Cutting the cation of 6-aminofulvene into fragments: lower bounds in the Hubbard model

The neutral parent is C₆H₇N, with the SMILES NC=C1C=CC=C1. Its seven heavy atoms, numbered in that order, have one π orbital each, and the seven bonds are 1–2–…–7 and 3–7. The Hamiltonian is H = −t Σ hᵢⱼ + Σ εᵢnᵢ + U Σ nᵢ↑nᵢ↓, where hᵢⱼ = Σσ (c†ᵢσ cⱼσ + h.c.) hops along a bond. Here t = 1 and U = 8, so energies are in units of t. The site energy εᵢ is −5.5 on nitrogen 1, and 0 elsewhere.

We bound E₀, the lowest energy of this finite lattice model with seven π electrons, using interacting pieces of at most five atoms.

Bounds are rounded outwards (lower ones down, upper ones up). Gaps and percentages come from the printed numbers.

From above, the best determinant found gives −7.177 and a Lanczos vector of spin 1/2 over 1225 determinants gives E₀ ≤ −7.954, with a hopping energy of −4.53. For a lower bound, put xᵢ = nᵢ − 1 and qᵢ = xᵢ²/2. Since Σxᵢ = 0, the on-site terms equal 8Σqᵢ − 5.5x₁ − 5.5, and any multiple μΣxᵢ can be subtracted. If H is cut into pieces, E₀ is at least the sum of their lowest eigenvalues, each taken over all electron numbers N and spins S (Anderson's bound).

Start with the connected triples. Each term is shared equally among those of the eight pieces that contain it. Here μ = −2.4, which leaves a constant of −5.5. Like pieces share a row.

piece | how many | N, S | energy ≥
−h₁₂ − (1/3)h₂₃ + 8q₁ + (8/3)q₂ + (4/3)q₃ − 3.1x₁ + 0.8x₂ + 0.4x₃ | 1 | 3, 1/2 | −1.073
−(1/3)(h₂₃ + h₃₄) + (8/3)q₂ + (4/3)q₃ + 2q₄ + 0.8x₂ + 0.4x₃ + 0.6x₄ | 2 | 3, 1/2 | −0.330
−(1/3)h₃₄ − 0.5h₄₅ + (4/3)q₃ + 2q₄ + (8/3)q₅ + 0.4x₃ + 0.6x₄ + 0.8x₅ | 2 | 3, 1/2 | −0.466
−(1/3)(h₃₄ + h₃₇) + (4/3)q₃ + 2(q₄ + q₇) + 0.4x₃ + 0.6(x₄ + x₇) | 1 | 3, 1/2 | −0.351
−0.5(h₄₅ + h₅₆) + 2q₄ + (8/3)(q₅ + q₆) + 0.6x₄ + 0.8(x₅ + x₆) | 2 | 3, 1/2 | −0.530

So E₀ ≥ −5.5 − 1.073 − 2×0.330 − 2×0.466 − 0.351 − 2×0.530 = −9.576. The pieces' ground states disagree: ⟨h₂₃⟩ is 0.38 in {1, 2, 3} but 0.77 in {2, 3, 7} (the symmetry-averaged trial state has 0.52), and ⟨q₂⟩ is 0.031 in {2, 3, 4} but 0.136 in {1, 2, 3} (the trial state has 0.094). Moving a little of a term to the piece where it contributes the higher energy raises the sum.

The next table tunes the shares, then adds a free-electron piece that spans the whole graph (its minimum is −Σ|one-electron levels|), and then lets overlapping pieces trade terms Sᵢ·Sⱼ, xᵢxⱼ and longer hops that cancel in the sum. Each entry has its own tuned μ. A piece that lies inside a larger one is dropped. A linking piece is a bond that those rings miss, with its neighbours if that makes at most six.

pieces | how many | atoms in each | equal | tuned | free piece | trades | gap/hopping energy | seconds
bonds | 7 | 2 | −11.668 | −11.543 | −11.179 | −11.179 | 71% | 1.3
stars (an atom and its neighbours) | 6 | 3–4 | −9.274 | −8.711 | −8.711 | −8.696 | 16% | 1.8
connected triples | 8 | 3 | −9.547 | −8.901 | −8.901 | −8.881 | 20% | 1.9
pentagons with linking pieces | 2 | 5 | −8.453 | −8.094 | −8.094 | −8.056 | 2.3% | 3.4
connected sets of four | 10 | 4 | −9.405 | −8.558 | −8.558 | −8.283 | 7.3% | 5.2
bonds with all their neighbours | 6 | 4–5 | −9.177 | −8.470 | −8.470 | −8.199 | 5.4% | 4.7

For the pentagons with linking pieces, the three steps remove 72%, 0% and 8% of the equal shares' gap.

Here is a whole certificate on the pentagons with linking pieces, with the shares from the column “trades” rounded. Here μ = −1.64, which leaves a constant of −5.5. One piece is left with no terms. A piece's slack is its mean in the trial state less its bound.

piece | copies | N, S | energy ≥ | slack
−(h₁₂ + h₂₃) − 0.2(h₃₄ + h₃₇) + 0.01h₄₇ + 8(q₁ + q₂) + 5.59q₃ + 0.24(q₄ + q₇) − 3.86x₁ + 1.64x₂ + 0.6x₃ + 0.03(x₄ + x₇) + 0.77(x₃x₄ + x₃x₇) − 0.23x₄x₇ − 0.04(S₃·S₄ + S₃·S₇) + 0.06S₄·S₇ | 1 | 6, 0 | −1.113 | 0.062
−0.8(h₃₄ + h₃₇) − (h₄₅ + h₅₆ + h₆₇) − 0.01h₄₇ + 2.41q₃ + 7.76(q₄ + q₇) + 8(q₅ + q₆) + 1.04x₃ + 1.61(x₄ + x₇) + 1.64(x₅ + x₆) − 0.77(x₃x₄ + x₃x₇) + 0.23x₄x₇ + 0.04(S₃·S₄ + S₃·S₇) − 0.06S₄·S₇ | 1 | 4, 0 | −1.449 | 0.046

So E₀ ≥ −5.5 − 1.113 − 1.449 = −8.062. The slacks add up to 0.108, which is this certificate's gap, and 57% of that lies in the piece on {1, 2, 3, 4, 7}. The best entry in the table of all the cuts gives −8.056 ≤ E₀ ≤ −7.954.